O(3) quantum rotors on the body-centred tetragonal lattice

Each site of the infinite body-centred tetragonal lattice (square layers, each site above the centre of a square) has a unit vector n with 3 components, whose squared angular momentum L² has levels l(l + 1). A site has 4 in-plane bonds and 8 interlayer bonds.
H = ½ Σ L_i² − 0.1 Σ_in-plane n_i·n_j − 0.05 Σ_interlayer n_i·n_j.
Bound the ground-state energy per site, e.

Bounds are rounded outwards (lower ones down, upper ones up). Gaps come from the printed bounds.

Write the coupling as −0.4n·γn, where the matrix γ has 1/8 on in-plane bonds and 1/16 on interlayer bonds. Then −1 ≤ γ ≤ 1, and dropping L² gives e ≥ −0.4. Next give each bond the share |γ_ij| of its ends' kinetic energy. Its ground state is rotation invariant, and there it is |γ_ij| times the pendulum L² − 0.8 cos θ, with cos θ = n_i·n_j, which is tridiagonal on the zonal harmonics C_l, since cos θ C_l = ((l + 1)C_(l+1) + l C_(l−1))/(2l + 1). Its off-diagonal entries are negative, so putting any positive numbers in place of the C_l bounds it by the least ratio of a row's value to its C_l. Successive ratios C_l/C_(l−1) = 0.129, 0.057, 1, 1, … give at least −0.1033. The shares add up to ½ per site, so e ≥ −0.0517.

Completing a square gives L_i² ≥ div F_i − F_i² for any tangent field F_i. For a matrix B = b(γ), let F_i be the part of (Bn)_i tangent to the sphere, and s = n_i·(Bn)_i. Then L_i² ≥ 2(B_ii − s) + s² − (Bn)_i², and s² − 2s ≥ −1. What is left of H is a quadratic form in unit vectors, which its extreme eigenvalue bounds, so
e ≥ tr b − 1/2 − ½ max(b² + 0.8γ),
with the trace taken per site and the maximum over −1 ≤ γ ≤ 1. Closed walks, with steps u = 1/8 and v = 1/16, give tr γ² = 4u² + 8v² = 3/32, tr γ³ = 48uv² = 3/128, tr γ⁴ = 36u⁴ + 288u²v² + 216v⁴ = 243/8192, tr γ⁵ = 1440u³v² + 2880uv⁴ = 135/8192 and tr γ⁶ = 400u⁶ + 7200u⁴v² + 26640u²v⁴ + 8000v⁶ ≈ 0.0152, while tr γ = 0.
b = 1.114 − 0.359γ has tr b = 1.114 and b² + 0.8γ = 1.240996 + 0.000148γ + 0.128881γ² ≤ 1.3701, so e ≥ −0.0711.
b = 1.047 − 0.391γ − 0.111γ² has tr b ≈ 1.03659 and b² + 0.8γ = 1.096209 − 0.018754γ − 0.079553γ² + 0.086802γ³ + 0.012321γ⁴ ≤ 1.0973, so e ≥ −0.0121.
b = 1.038 − 0.386γ − 0.09γ² − 0.036γ³ has tr b ≈ 1.02872 and b² + 0.8γ = 1.077444 − 0.001336γ − 0.037844γ² − 0.005256γ³ + 0.035892γ⁴ + 0.00648γ⁵ + 0.001296γ⁶ ≤ 1.0775, so e ≥ −0.0101.
The spherical model's b = √(1.058 − 0.8γ) has tr b ≥ 1.02042 by Gauss quadrature, so e ≥ −0.0086.

From above, independent rotors with |ψ|² = exp(κ cos θ) have ⟨cos θ⟩ = m(κ) = coth κ − 1/κ and energy ¼κm − 0.4m². No κ that was tried goes below 0. Let h = 0.8γn. The Jastrow state |ψ|² = exp(½β Σ n·h) has, by parts, the energy (¼β − ½)⟨n·h⟩. Take β = 0.97. Given the neighbours, n·h has the mean |h|m(β|h|). As m(x)/x falls, |h| ≤ 0.8, and ⟨h²⟩ ≥ 0.06 by Griffiths' inequality, ⟨n·h⟩ ≥ 0.075m(0.776) ≥ 0.01866, and e ≤ −0.0048. If |ψ|² is the distribution of the directions of correlated Gaussian vectors, the bound is only −0.0038.

The table collects the lower bounds, by the degree of b. Gaps to −0.0048 are relative to the best trial state's |e|, 0.0048.
method | e ≥ | gap | seconds
single bonds | −0.0517 | 977% | –
degree 1 | −0.0711 | 1381% | 0.006
degree 2 | −0.0121 | 152% | 0.008
degree 3 | −0.0101 | 110% | 0.01
degree 5 | −0.0087 | 81% | 0.01
degree 8 | −0.0086 | 79% | 0.04
square root | −0.0086 | 79% | 0.3
So −0.0086 ≤ e ≤ −0.0048. Second-order perturbation theory gives −(2 × 0.01 + 4 × 0.0025)/6 ≈ −0.0050, which isn't excluded. Spin waves give −0.4 + 0.880 ≈ 0.48, above a trial state.

With N components, the coupling scaled as N(N − 1), and the better lower bound's gap relative to the size of the upper bound:
N | factor | e ≥ (bonds) | e ≥ (square root) | e ≤ | state | gap
2 | 1/3 | −0.01735 | −0.00410 | −0.00161 | Jastrow | 155%
5 | 10/3 | −0.1708 | −0.0232 | −0.0159 | Jastrow | 46%
9 | 12 | −0.6098 | −0.0741 | −0.0578 | Gaussian | 28%
16 | 40 | −2.0372 | −0.2327 | −0.2029 | Gaussian | 15%
32 | 496/3 | −8.336 | −0.928 | −0.866 | Gaussian | 7.2%